Heat-bath dynamics of the Blume–Emery–Griffiths chain

Each site of an infinite chain has a spin +, 0 or −. A configuration's weight has a factor 1/2 for each bond +− or −+, 4 for each spin 0 and 2 for each spin +. At rate 1 each site is redrawn given all the others. Bound the generator's gap Δ in equilibrium.

All bounds are rounded outwards (lower ones down, upper ones up). The percentage width comes from the printed bounds, as does the percentage after “at least”, which is rounded down.

Minus the generator is H = Σhᵢ, with projectors hᵢ = 1 − (conditional average over site i). In each context, with a dot for that site, the odds of +:0:− are
8:16:1 in +·+
4:8:1 in +·0 0·+
2:8:1 in +·− −·+
2:4:1 in 0·0
1:4:1 in 0·− −·0
1:8:2 in −·−

Path coupling gives Δ ≥ κ if a one-site difference between two copies always heals faster, by κ, than it spreads. The difference heals at rate 1, and spreads at the total variation by which it shifts a neighbour's law. When the site beyond is +, 0, −, that is:
difference | either side | worst total
+/0 | 12/325, 6/91, 5/66 | 5/33
+/− | 38/275, 11/78, 1/11 | 11/39
0/− | 18/143, 5/42, 5/66 | 36/143
So κ = 1 − 11/39 = 28/39.

On 2 free sites (in parentheses) between fixed ones, the slowest blocks of H are
+(++,+0,+−,0+,00,0−,−+,−0,−−)0 (and 1 more with this spectrum): eigenvalues 0, 0.900, 0.943, 1.06, 1.10, …
+(++,+0,+−,0+,00,0−,−+,−0,−−)− (and 1 more with this spectrum): eigenvalues 0, 0.898, 0.951, 1.05, 1.10, …
0(++,+0,+−,0+,00,0−,−+,−0,−−)0: [[756,−336,−42,−336,0,0,−42,0,0], [−168,600,−42,0,−312,0,0,−78,0], [−168,−336,959,0,0,−364,0,0,−91], [−168,0,0,600,−312,−78,−42,0,0], [0,−156,0,−156,468,−78,0,−78,0], [0,0,−91,−156,−312,650,0,0,−91], [−168,0,0,−336,0,0,959,−364,−91], [0,−156,0,0,−312,0,−91,650,−91], [0,0,−91,0,0,−364,−91,−364,910]]/546, characteristic polynomial x(x − 2)⁴(546x² − 1067x + 517)(546x² − 1117x + 567), eigenvalues 0, 0.889, 0.934, 1.07, 1.11, …
0(++,+0,+−,0+,00,0−,−+,−0,−−)− (and 1 more with this spectrum): eigenvalues 0, 0.895, 0.940, 1.06, 1.11, …

A short certificate, checked exactly, is M = {h₁,h₂} + ΣᵢΣ_P aᵢ(P) Pᵢ ≥ 0, where h = ΣP, with one projector P for each context:
context | a₁, a₂ | 1 − Σa
+·+, +·0, +·−, 0·0, 0·−, −·− | 0.1, 0.12 | 0.78
0·+ | 0.13, 0.09 | 0.78
−·+ | 0.15, 0.07 | 0.78
−·0 | 0.12, 0.1 | 0.78
The anticommutators have total weight 1 at distance 1, as in H², and farther terms commute and have products ≥ 0. So the translates of M add up to at most H² − 0.78H, and Δ ≥ 0.78.

The transfer matrix on +, 0, − is [[4,8,1], [4,8,2], [2,8,2]]/2. From 2x³ − 14x² + 3x + 4 = 0 its top eigenvalue is 6.733, with left vector (1, 2.137, 0.4599) and right (1, 1.068, 0.9198). Unrounded, these give P(++) = 0.0802, P(+0) = 0.171, P(+−) = 0.0184, P(0+) = 0.171, P(00) = 0.366, P(0−) = 0.0788, P(−+) = 0.0184, P(−0) = 0.0788, P(−−) = 0.0170, which add up to 1 before rounding.

Upper bounds. A test function Σₓe^(ikx)uₓ gives Δ ≤ f/S, its Dirichlet form over its variance, per site. Below, [w] is 1 where the string w occurs and 0 elsewhere. For u = spin at k = 0, f sums probability × rate × |change|² over one direction of each move that contributes: +(0→+)+ 0.04762 × 8/25 × 1; +(0→+)0 0.1017 × 4/13 × 1; +(0→+)− 0.02190 × 2/11 × 1; +(−→+)+ 0.002976 × 8/25 × 4; +(−→+)0 0.01272 × 4/13 × 4; +(−→+)− 0.002738 × 2/11 × 4; +(−→0)+ 0.002976 × 16/25 × 1; +(−→0)0 0.01272 × 8/13 × 1; +(−→0)− 0.002738 × 8/11 × 1; 0(0→+)+ 0.1017 × 4/13 × 1; 0(0→+)0 0.2174 × 2/7 × 1; 0(0→+)− 0.04679 × 1/6 × 1; 0(−→+)+ 0.01272 × 4/13 × 4; 0(−→+)0 0.05435 × 2/7 × 4; 0(−→+)− 0.01170 × 1/6 × 4; 0(−→0)+ 0.01272 × 8/13 × 1; 0(−→0)0 0.05435 × 4/7 × 1; 0(−→0)− 0.01170 × 2/3 × 1; −(0→+)+ 0.02190 × 2/11 × 1; −(0→+)0 0.04679 × 1/6 × 1; −(0→+)− 0.01007 × 1/11 × 1; −(−→+)+ 0.002738 × 2/11 × 4; −(−→+)0 0.01170 × 1/6 × 4; −(−→+)− 0.002518 × 1/11 × 4; −(−→0)+ 0.002738 × 8/11 × 1; −(−→0)0 0.01170 × 2/3 × 1; −(−→0)− 0.002518 × 8/11 × 1. S is the Fourier sum of the covariances at all distances, and both come from unrounded values. The best few distinct bounds from each length of string, with k the best multiple of π/2 or π/3 for each u:
u | mean | covariance at distance 0, 1, … | k | S | f | Δ ≤
spin | 0.156 | 0.360, 0.0360, 0.00378 | 0 | 0.4402 | 0.3522 | 0.801
[0] | 0.616 | 0.237, −0.0135, 0.00102 | π | 0.2657 | 0.2345 | 0.883
[−] | 0.114 | 0.101, 0.00392, 0.000818 | 0 | 0.1107 | 0.09946 | 0.899
[0] − [−] | 0.502 | 0.478, −0.0265, 0.00208 | π | 0.536 | 0.474 | 0.885
[+0] | 0.171 | 0.142, −0.0293, 0.000889 | π | 0.2027 | 0.2475 | 1.23
[00] | 0.366 | 0.232, 0.0835, −0.00476 | π/3 | 0.320 | 0.389 | 1.22
[0+0] | 0.109 | 0.0969, −0.0118, 0.00737 | π | 0.1362 | 0.1705 | 1.26
[0−0] | 0.0543 | 0.0514, −0.00295, 0.00184 | π | 0.0612 | 0.0828 | 1.36
Optimizing u on 2, 3, 4, 5 sites (6, 18, 54, 162 parameters, 0.1 s) gives Δ ≤ 0.79564, 0.795449, 0.795449, 0.795448 at k = 0.

Lower bounds. Let εₘ be the least nonzero level of m consecutive terms with the worst fixed boundary. Terms more than 1 apart commute, so their products are ≥ 0, and ‖h‖ ≤ 1. Squaring the block and adding its translates, as Knabe did, then gives Δ ≥ (mεₘ − 1)/(m − 1). More flexibly, a semidefinite program makes Σᵢⱼhᵢhⱼ/(m − |i − j|) − γΣhᵢ/m + Y⊗1 − 1⊗Y ≥ 0 on the block, where Y acts on the excited states of m − 1 terms, within each class of strings that they connect. Over all translates Y cancels and only distant products are missing, so H² ≥ γH and Δ ≥ γ.
m | largest matrix | εₘ ≥ | that boundary | Knabe | unknowns in Y | γ | seconds
2 | 9 | 0.8885 | 0…0 | 0.777 | 27 | 0.7896 | 0.03
3 | 27 | 0.8491 | 0…0 | 0.773 | 324 | 0.79534 | 0.1
4 | 81 | 0.8306 | 0…0 | 0.774 | 3159 | 0.795443 | 7
5 | 243 | 0.8203 | 0…0 | 0.775 | – | not run | 0.3

What mattered at m = 3. Each version of that inequality is limited by a worst block state (uncertified), whose products at distance 0, 1, … add up to about the best γ, in units of its energy. With Y = 0 it has 25, 50, 25% of its energy on successive terms, whereas Y forces equal shares.
version | % of its energy in the leading contexts | products by distance | γ
Y = 0 | 0·0: 55, +·0: 13, 0·+: 13, 0·−: 6, the rest: 13 | 1.000, −0.226, 0.0002 | 0.773
no products beyond distance 1 | 0·0: 45, +·0: 14, 0·+: 14, 0·−: 8, the rest: 19 | 1.000, −0.209 | 0.7908
full | 0·0: 45, +·0: 15, 0·+: 15, 0·−: 7, the rest: 18 | 1.000, −0.205, 0.0004 | 0.79534

So 0.795443 ≤ Δ ≤ 0.795448, a width of under 0.001% of the upper bound. The level ε₅ exceeds Δ by at least 3.1%.